Certified bond orders and charges of a 10-site piece of the triangular lattice in the Hubbard model

The sites, with one orbital each, lie on a triangular grid:

 1   2   3
   4   5       6   7
         8   9  10

The 14 nearest-neighbour bonds are 1–2–3, 4–5, 6–7, 8–9–10, 1–4, 2–4, 2–5, 3–5, 5–8, 6–9, 6–10 and 7–10. The Hamiltonian is H = −t Σ hᵢⱼ + U Σ nᵢ↑nᵢ↓, where hᵢⱼ = Σσ (c†ᵢσ cⱼσ + h.c.) hops along a bond. Here t = 1 and U = 8, so energies are in units of t.

Consider the lowest state of this finite lattice model with 10 electrons and total spin S = Sᶻ = 0, or the equal mixture if there are several. We bound its expectation values of 12 local operators X, such as h₂₃, n₆, n₇↑n₇↓ and S₂·S₃. A bond's order is ⟨hᵢⱼ⟩/2.

Bounds are rounded outwards (lower ones down, upper ones up, after a tiny safety margin that can shift even round values). Ratios and percentages come from the printed numbers.

The one-electron levels are −3.036, −2.628, −1.026, −0.479, 0.270, 0.787, 1, 1.476, 1.587 and 2.050, so 10 free electrons close a shell below a gap of 0.517. Site by site, the frontier orbitals are (0.19, 0.25, 0.40, −0.30, −0.36, 0.07, −0.51, −0.25, 0.43, 0.07) at 0.270 and (0.50, 0.11, 0.13, −0.50, −0.21, −0.16, 0.42, 0.43, −0.12, −0.16) at 0.787. A Lanczos vector of spin 0 over 63,504 determinants shows that the lowest singlet has ⟨H⟩ ≤ −3.5776, against −2.7040 for the best determinant found, a correlation energy of 0.8736. So that singlet's ⟨X⟩ lies between the least and greatest values over all moments that obey its ceiling on ⟨H⟩, make ⟨A†B⟩ a positive semidefinite matrix, and have ⟨A†Z⟩ = 0 for Z = Σnᵢ − 10 and the total Sᶻ and S⁺. They are also invariant under spin rotations and the symmetry (6↔10). A and B run over 1, cᵢσ, nᵢ, nᵢ↑nᵢ↓, cᵢ↑cᵢ↓ and the spins Sᵢ and the families below, together with adjoints, spin-rotated images and i ↔ j.

level | added | moments | ⟨H⟩ ≥ | room under the ceiling | room/correlation energy | seconds for all X
1 | nᵢ↓cᵢ↑ on the 10 sites | 386 | −5.4746 | 1.8970 | 217% | 2.5
2 | Sᶻᵢcⱼ↑ + S⁻ᵢcⱼ↓ on the 14 bonds | 928 | −4.0502 | 0.4726 | 54% | 15
3 | Sᶻᵢcₖ↑ + S⁻ᵢcₖ↓ on the 10 pairs i, k two bonds apart; S⁺ᵢcⱼ↓ on the 14 bonds | 1705 | −3.8392 | 0.2616 | 30% | 69
4 | stationarity conditions, ⟨[H, A†B]⟩ = 0, true of any eigenstate, for A and B of the form cᵢ↑ or nᵢ↓cᵢ↑ | 1811 | −3.8352 | 0.2576 | 29% | 100

Each end of each interval on ⟨X⟩ has its own verified certificate.

X | free electrons | level 1 | level 2 | level 3 | level 4 | symmetry-averaged trial state
h₁₂ | 1.017 | [−0.97, 1.85] | [−0.21, 1.40] | [−0.096, 1.191] | [−0.064, 1.133] | 0.243
h₁₄ | 1.326 | [−0.98, 1.89] | [−0.19, 1.47] | [0.025, 1.354] | [0.041, 1.257] | 0.853
h₂₃ | 1.274 | [−0.97, 1.86] | [−0.15, 1.48] | [0.018, 1.346] | [0.035, 1.255] | 0.878
h₂₄ | 0.730 | [−0.96, 1.80] | [−0.25, 1.29] | [−0.143, 1.050] | [−0.101, 1.040] | 0.225
h₆,₁₀ | 1.282 | [−0.92, 1.84] | [−0.24, 1.35] | [−0.124, 1.137] | [−0.101, 1.132] | 0.028
h₂₃ − h₆,₁₀ | −0.008 | [−2.11, 2.09] | [−1.04, 1.43] | [−0.724, 1.296] | [−0.709, 1.203] | 0.850
n₆ | 0.641 | [0.73, 1.24] | [0.88, 1.12] | [0.927, 1.085] | [0.945, 1.055] | 1.014
n₇ | 1.218 | [0.56, 1.41] | [0.82, 1.16] | [0.876, 1.107] | [0.920, 1.066] | 0.986
n₅↑n₅↓ | 0.274 | [−0.01, 0.43] | [0.00, 0.22] | [0.004, 0.164] | [0.016, 0.132] | 0.053
n₇↑n₇↓ | 0.371 | [−0.01, 0.42] | [−0.001, 0.171] | [−0.001, 0.122] | [0.004, 0.098] | 0.027
S₂·S₃ | −0.152 | [−0.76, 0.76] | [−0.74, 0.25] | [−0.720, 0.210] | [−0.710, 0.208] | −0.662
S₆·S₁₀ | −0.154 | [−0.75, 0.75] | [−0.72, 0.25] | [−0.667, 0.239] | [−0.665, 0.239] | 0.217

Level 2 proves that the interaction lowers ⟨n₇↑n₇↓⟩. No level proves that ⟨h₂₃⟩ > ⟨h₆,₁₀⟩ or that the interaction lowers ⟨S₂·S₃⟩, as in the trial state. Subtracting level 4's intervals of h₂₃ and h₆,₁₀ would give [−1.097, 1.356], 1.28 times as wide as bounding the difference itself. Stationarity narrows the intervals by 0.2% for S₆·S₁₀ up to 37% for n₇.

A worse trial state raises the ceiling. At level 3 the interval for h₆,₁₀ then grows like this:

ceiling raised by | room | interval | width/√room
0 | 0.2616 | [−0.124, 1.137] | 2.5
0.3 | 0.5616 | [−0.281, 1.459] | 2.3
0.8 | 1.0616 | [−0.521, 1.723] | 2.2
4 | 4.2616 | [−1.669, 2.001] | 1.8

From the first row to the third, the width goes as the room to the power 0.41.